²⁷Mg in Elliott's model with Majorana exchange and pairing: Casimir bounds

²⁷Mg is modelled as four protons and seven neutrons in the sd shell, a finite basis of six oscillator orbitals, outside ¹⁶O. In MeV,
H = −0.05 Q·Q − 0.5 M − 0.2 P,
where Q = Σ √(16π/5) r²Y₂ is Elliott's quadrupole operator within the shell (oscillator length 1), M sums the exchange of positions over all pairs, and P is isovector pairing, which has the eigenvalue 6 on one fully coherent L = S = 0 pair. Bound the ground-state energy E.

After allowing for any numerical error, bounds are rounded outwards (lower ones down, upper ones up). Gaps come from the printed numbers.

E is at least the sum of the terms' separate minima, which group theory bounds. Q·Q = 4C − 3L(L + 1) ≤ 4C, with the SU(3) Casimir C = λ² + μ² + λμ + 3λ + 3μ. The orbital symmetry is a Young diagram of 11 boxes, with at most four columns (for the four spin–isospin states), the first two holding at least 7. Its greatest C comes from giving its rows to orbitals (n_z, n_x, n_y) in an extreme order, with λ = Σ(n_z − n_x) and μ = Σ(n_x − n_y). For [4 4 2 1],
4·(2,0,0) + 4·(1,1,0) + 2·(1,0,1) + (0,2,0) = (14, 6, 2), so (λ, μ) = (8, 4) and C = 148.
Another order gives 4·(2,0,0) + 4·(1,1,0) + 2·(0,2,0) + (1,0,1) = (13, 8, 1), so (λ, μ) = (5, 7) and C = 145.
M is fixed by the diagram, as pairs in a row minus pairs in a column: 13 − 11 = 2.
The best eight of the 15 diagrams are:
diagram | quanta | (λ, μ) | C | M | −0.2 C − 0.5 M
[4 4 2 1] | (14, 6, 2) | (8, 4) | 148 | 2 | −30.6
[4 3 3 1] | 4·(2,0,0) + 3·(1,1,0) + 3·(1,0,1) + (0,2,0) = (14, 5, 3) | (9, 2) | 136 | 0 | −27.2
[4 4 1 1 1] | 4·(2,0,0) + 4·(1,1,0) + (1,0,1) + (0,2,0) + (0,1,1) = (13, 7, 2) | (6, 5) | 124 | −1 | −24.3
[4 3 2 2] | 4·(2,0,0) + 3·(1,1,0) + 2·(1,0,1) + 2·(0,2,0) = (13, 7, 2) | (6, 5) | 124 | −2 | −23.8
[4 3 2 1 1] | 4·(2,0,0) + 3·(1,1,0) + 2·(1,0,1) + (0,2,0) + (0,1,1) = (13, 6, 3) | (7, 3) | 109 | −4 | −19.8
[3 3 3 2] | 3·(2,0,0) + 3·(1,1,0) + 3·(0,2,0) + 2·(1,0,1) = (11, 9, 2) | (2, 7) | 94 | −5 | −16.3
[4 2 2 2 1] | 4·(2,0,0) + 2·(1,1,0) + 2·(1,0,1) + 2·(0,2,0) + (0,1,1) = (12, 7, 3) | (5, 4) | 88 | −7 | −14.1
[3 3 3 1 1] | 3·(2,0,0) + 3·(1,1,0) + 3·(0,2,0) + (1,0,1) + (0,1,1) = (10, 10, 2) | (0, 8) | 88 | −7 | −14.1

The SO(5) quasi-spin Casimir gives P = (11 − v)(19 − v)/8 + [t(t + 1) − T(T + 1)]/2, when v nucleons of isospin t are unpaired. For T ≥ 3/2, its greatest values are 21 at (v, t, T) = (1, 1/2, 3/2), 37/2 at (1, 1/2, 5/2), 16 at (3, 3/2, 3/2), 15 at (1, 1/2, 7/2) and 29/2 at (3, 1/2, 3/2). Together, E ≥ −30.6 − 0.2·21 = −34.8 MeV.

The density-matrix conditions DQG (⟨O†O⟩ ≥ 0 for O quadratic in the nucleon operators) and T1, T2 (⟨O†O + OO†⟩ ≥ 0 for cubic O), averaged over isospin with ⟨T²⟩ ≥ 15/4, treat the terms together. The caps Q·Q ≤ 592, M ≤ 2 and P ≤ 21 can be added to them. Gaps to the best upper bound are shares of the quadrupole energy's cap, 29.6 MeV, and the relaxations' means are uncertified.
method | bound | gap | ⟨Q·Q⟩ | ⟨M⟩ | ⟨P⟩ | time
separate minima | ≥ −34.80 | 7.8% | – | – | – | –
DQG | ≥ −55.90 | 79% | 981.18 | 4.98 | 21.74 | 70 ms
DQG, caps | ≥ −34.80 | 7.8% | 592.00 | 2.00 | 21.00 | 70 ms
DQG, T1, T2 | ≥ −37.39 | 17% | 649.17 | 4.07 | 14.43 | 0.7 s
DQG, T1, T2, caps | ≥ −34.55 | 7.0% | 592.00 | 2.00 | 19.75 | 0.7 s
Hartree–Fock | ≤ −28.49 | – | 522.07 | 1.99 | 7.00 | 0.1 s
diagonalization | ≤ −32.48 | – | 589.83 | 1.99 | 10.01 | 4 s

The DQG optimum exceeds Q·Q's cap by 389.18, M's cap by 2.98 and P's cap by 0.74. Adding one cap alone raises its bound to −36.96 for Q·Q, −51.01 for M and −55.84 for P. With T1 and T2, the optimum exceeds Q·Q's cap by 57.17 and M's cap by 2.07. Bounding only the mean of T² admits states of lower isospin, for which these caps needn't hold. In the best trial state, the terms fall short of their caps by 0.05·(592 − 589.83) ≈ 0.11 MeV (Q·Q), 0.5·(2 − 1.99) ≈ 0.01 MeV (M) and 0.2·(21 − 10.01) ≈ 2.20 MeV (P). In all, −34.55 ≤ E ≤ −32.48 MeV, with the lower bound from the row for DQG, T1, T2 and caps, whose own certificate isn't printed. Any other diagram raises the separate minima by at least 3.4, and E is at most 2.32 above them, so the ground state has weight at least 1 − 2.32/3.4 ≥ 0.31 in [4 4 2 1].